Order of two Bloch levels at X in an orthorhombic lattice with space group Pmna

A particle in the infinite continuum has H = −∇² + V, with

V = 0.6 C₁ + C₂ + 0.8 C₃
C₁ = cos y
C₂ = sin y sin z
C₃ = cos x cos 2y cos z

The coordinates are the phases bᵢ·r of the cell's reciprocal basis, so ∇² = ∂x² + 0.75∂y² + 1.25∂z², with energies in units of ħ²b₁²/2m. Reciprocal vectors G = (h, j, l) have integer entries, and |G|² = h² + 0.75j² + 1.25l².

At Bloch vector k = (1/2, 0, 0), sector A is even under (x, y, z) → (−x, −y, −z), and odd under (−x, y, z). Sector B is even under (−x + π, y, −z + π) and (x, −y, −z). Bound their lowest levels, E_A and E_B, and Δ = E_B − E_A.

Bounds are rounded outwards (lower ones down, upper ones up). Percentages and bounds on Δ come from the printed numbers.

Term by term V ≥ −(0.6×1 + 1×1 + 0.8×1) = −2.4, and subdividing the cell proves V ≥ v = −1.41.

Sector A has symmetrized waves of kinetic energy 1, 1.5, 2.25, …, of which 19 are needed.

function | kinetic energy t | mean square
f₁ = sin(x/2) sin y | 1 | 1/4
f₂ = sin(x/2) sin z | 1.5 | 1/4
f₃ = sin(x/2) sin(y + z) | 2.25 | 1/4
f₄ = sin(x/2) sin(y − z) | 2.25 | 1/4
f₅ = sin(x/2) sin 2y | 3.25 | 1/4
f₆ = sin(3x/2) sin(y + z) | 4.25 | 1/4
f₇ = sin(3x/2) sin(y − z) | 4.25 | 1/4
f₈ = sin(x/2) sin(2y + z) | 4.5 | 1/4
f₉ = sin(x/2) sin(2y − z) | 4.5 | 1/4
f₁₀ = sin(x/2) sin(y + 2z) | 6 | 1/4
f₁₁ = sin(x/2) sin(y − 2z) | 6 | 1/4
f₁₂ = sin(x/2) sin(3y + z) | 8.25 | 1/4
f₁₃ = sin(x/2) sin(3y − z) | 8.25 | 1/4
f₁₄ = sin(x/2) sin(2y + 2z) | 8.25 | 1/4
f₁₅ = sin(x/2) sin(2y − 2z) | 8.25 | 1/4
f₁₆ = sin(3x/2) sin(3y + z) | 10.25 | 1/4
f₁₇ = sin(3x/2) sin(3y − z) | 10.25 | 1/4
f₁₈ = sin(3x/2) sin(2y + 2z) | 10.25 | 1/4
f₁₉ = sin(3x/2) sin(2y − 2z) | 10.25 | 1/4

C₁f₁ = (1/2) f₅
C₂f₁ = (1/2) f₂ − (1/4) f₈ + (1/4) f₉
C₃f₁ = (1/8) f₃ + (1/8) f₄ − (1/8) f₆ − (1/8) f₇ − (1/8) f₁₂ − (1/8) f₁₃ + (1/8) f₁₆ + (1/8) f₁₇
Vf₁ = 0.5 f₂ + 0.1 f₃ + 0.1 f₄ + 0.3 f₅ − 0.1 f₆ − 0.1 f₇ − 0.25 f₈ + 0.25 f₉ − 0.1 f₁₂ − 0.1 f₁₃ + 0.1 f₁₆ + 0.1 f₁₇
C₁f₂ = (1/2) f₃ − (1/2) f₄
C₂f₂ = (1/2) f₁ − (1/4) f₁₀ − (1/4) f₁₁
C₃f₂ = −(1/8) f₁₄ + (1/8) f₁₅ + (1/8) f₁₈ − (1/8) f₁₉
Vf₂ = 0.5 f₁ + 0.3 f₃ − 0.3 f₄ − 0.25 f₁₀ − 0.25 f₁₁ − 0.1 f₁₄ + 0.1 f₁₅ + 0.1 f₁₈ − 0.1 f₁₉

So f₁ has energy θ = 1, and squared couplings (after normalization) w₂ = 0.5² = 0.25, w₃ = 0.1² = 0.01, w₄ = 0.1² = 0.01, w₅ = 0.3² = 0.09, w₆ = 0.1² = 0.01, w₇ = 0.1² = 0.01, w₈ = 0.25² = 0.0625, w₉ = 0.25² = 0.0625, w₁₂ = 0.1² = 0.01, w₁₃ = 0.1² = 0.01, w₁₆ = 0.1² = 0.01 and w₁₇ = 0.1² = 0.01. Orthogonal to f₁ and f₂, H ≥ t + v ≥ 2.25 − 1.41 = 0.84. So E = 0.42 is a lower bound if the Schur complement of H − E on f₁ and f₂ is nonnegative. Each other function lowers that by at most the product of its couplings over t + v − E, which leaves 1/4 × [[a, b], [b, c]], with
a = 0.58 − 0.02/0.42 − 0.09/1.42 − 0.02/2.42 − 0.125/2.67 − 0.02/6.42 − 0.02/8.42 ≥ 0.408
c = 1.08 − 0.18/0.42 − 0.125/4.17 − 0.02/6.42 − 0.02/8.42 ≥ 0.615
b = 0.5
As a > 0 and ac ≥ b², E_A ≥ 0.42. From above, f₁ + u f₂ has energy (1 + u + 1.5 u²)/(1 + u²), and u = −0.62 gives E_A ≤ 0.70.

Sector B starts at t = 0.25, 1, 1.5, …, of which 15 are needed.

function | t | mean square
g₁ = cos(x/2) + sin(x/2) | 0.25 | 1
g₂ = cos(x/2) cos y + sin(x/2) cos y | 1 | 1/2
g₃ = cos(x/2) cos(y + z) − sin(x/2) cos(y − z) | 2.25 | 1/2
g₄ = sin(x/2) cos(y + z) − cos(x/2) cos(y − z) | 2.25 | 1/2
g₅ = cos(x/2) cos 2y + sin(x/2) cos 2y | 3.25 | 1/2
g₆ = cos(3x/2) cos(y + z) + sin(3x/2) cos(y − z) | 4.25 | 1/2
g₇ = sin(3x/2) cos(y + z) + cos(3x/2) cos(y − z) | 4.25 | 1/2
g₈ = cos(x/2) cos(2y + z) − sin(x/2) cos(2y − z) | 4.5 | 1/2
g₉ = sin(x/2) cos(2y + z) − cos(x/2) cos(2y − z) | 4.5 | 1/2
g₁₀ = cos(3x/2) cos(2y + z) + sin(3x/2) cos(2y − z) | 6.5 | 1/2
g₁₁ = sin(3x/2) cos(2y + z) + cos(3x/2) cos(2y − z) | 6.5 | 1/2
g₁₂ = cos(x/2) cos(3y + z) − sin(x/2) cos(3y − z) | 8.25 | 1/2
g₁₃ = sin(x/2) cos(3y + z) − cos(x/2) cos(3y − z) | 8.25 | 1/2
g₁₄ = cos(3x/2) cos(3y + z) + sin(3x/2) cos(3y − z) | 10.25 | 1/2
g₁₅ = sin(3x/2) cos(3y + z) + cos(3x/2) cos(3y − z) | 10.25 | 1/2

C₁g₁ = g₂
C₂g₁ = −(1/2) g₃ − (1/2) g₄
C₃g₁ = (1/4) g₈ − (1/4) g₉ + (1/4) g₁₀ + (1/4) g₁₁
Vg₁ = 0.6 g₂ − 0.5 g₃ − 0.5 g₄ + 0.2 g₈ − 0.2 g₉ + 0.2 g₁₀ + 0.2 g₁₁
C₁g₂ = (1/2) g₁ + (1/2) g₅
C₂g₂ = −(1/4) g₈ − (1/4) g₉
C₃g₂ = (1/8) g₃ − (1/8) g₄ + (1/8) g₆ + (1/8) g₇ + (1/8) g₁₂ − (1/8) g₁₃ + (1/8) g₁₄ + (1/8) g₁₅
Vg₂ = 0.3 g₁ + 0.1 g₃ − 0.1 g₄ + 0.3 g₅ + 0.1 g₆ + 0.1 g₇ − 0.25 g₈ − 0.25 g₉ + 0.1 g₁₂ − 0.1 g₁₃ + 0.1 g₁₄ + 0.1 g₁₅

Here θ = 0.25, and w₂ = 0.6²/2 = 0.18, w₃ = 0.5²/2 = 0.125, w₄ = 0.5²/2 = 0.125, w₈ = 0.2²/2 = 0.02, w₉ = 0.2²/2 = 0.02, w₁₀ = 0.2²/2 = 0.02 and w₁₁ = 0.2²/2 = 0.02. Keeping g₁ and g₂, with E = −0.183 below 1.5 − 1.41:
a = 0.433 − 0.25/1.023 − 0.04/3.273 − 0.04/5.273 ≥ 0.1688
c = 0.5915 − 0.01/1.023 − 0.045/2.023 − 0.01/3.023 − 0.0625/3.273 − 0.01/7.023 − 0.01/9.023 ≥ 0.5345
b = 0.3
As a > 0 and ac ≥ b², E_B ≥ −0.183. From above, g₁ + u g₂ has energy (0.25 + 0.6 u + 0.5 u²)/(1 + 0.5 u²), and u = −0.64 gives E_B ≤ 0.059.

So far −0.883 ≤ Δ ≤ −0.361, which already puts B lower. Now let P project on a sector's n functions of least kinetic energy, listed above or not. Ritz's upper bound ignores the rest. Schur's lower bound keeps the couplings to them, but lowers V to −1.41 among them. Aronszajn's lowers W = V + 1.41 ≥ 0 to WP(PWP)⁻¹PW, and also bounds the second level, which Temple's inequality needs.

sector | n | Ritz (upper) | Schur | Aronszajn | Temple | (upper − best lower)/splitting | time
A | 1 | 1.00 | −0.16 | 0.01 | no bound | 154% | 4 ms
A | 4 | 0.65 | 0.53 | 0.54 | 0.36 | 17% | 4 ms
A | 9 | 0.611 | 0.572 | 0.574 | 0.457 | 5.8% | 5 ms
A | 20 | 0.5885 | 0.5815 | 0.5817 | 0.5382 | 1.1% | 6 ms
A | 46 | 0.58263 | 0.58250 | 0.58250 | 0.58097 | 0.020% | 10 ms
A | 102 | 0.5825165 | 0.5825149 | 0.5825149 | 0.5824824 | 0.00025% | 28 ms
B | 1 | 0.25 | −0.66 | −0.53 | no bound | 121% | 4 ms
B | 3 | 0.06 | −0.19 | −0.15 | −0.46 | 33% | 4 ms
B | 7 | −0.034 | −0.070 | −0.067 | −0.161 | 5.1% | 4 ms
B | 17 | −0.0533 | −0.0615 | −0.0612 | −0.0954 | 1.2% | 6 ms
B | 38 | −0.05975 | −0.05997 | −0.05996 | −0.06197 | 0.033% | 9 ms
B | 84 | −0.0599373 | −0.0599429 | −0.0599428 | −0.0600298 | 0.00086% | 22 ms

Hence −0.6424593 ≤ Δ ≤ −0.6424522, and B is lower. Among all the levels at this k (uncertified), E_A is shared by bands 3 and 4 and E_B is shared by bands 1 and 2.

First-order perturbation theory gives Δ = −0.75. Second order gives 1 − 0.25/0.5 − 0.02/1.25 − 0.09/2.25 − 0.02/3.25 − 0.125/3.5 − 0.02/7.25 − 0.02/9.25 ≈ 0.397 for A, which is provably too low, by about 29% of |Δ|. For B it gives 0.25 − 0.18/0.75 − 0.25/2 − 0.04/4.25 − 0.04/6.25 ≈ −0.131, which is provably too low, by about 11% of |Δ|.

Against E_B ≈ −0.05994, at n = 7 the Ritz value, −0.03491, is 0.02503 too high and the Schur bound, −0.06947, is 0.00953 too low. The omitted part of the state has mean kinetic energy 4.9 and mean potential −0.2 (uncertified), where the bound assumes −1.41. Giving every omitted function the least of their kinetic energies, 3.25, makes the Schur bound −0.10120, which multiplies its error by 4.3. Using the floor −2.4 instead makes the Schur bound −0.08450, which multiplies its error by 2.6.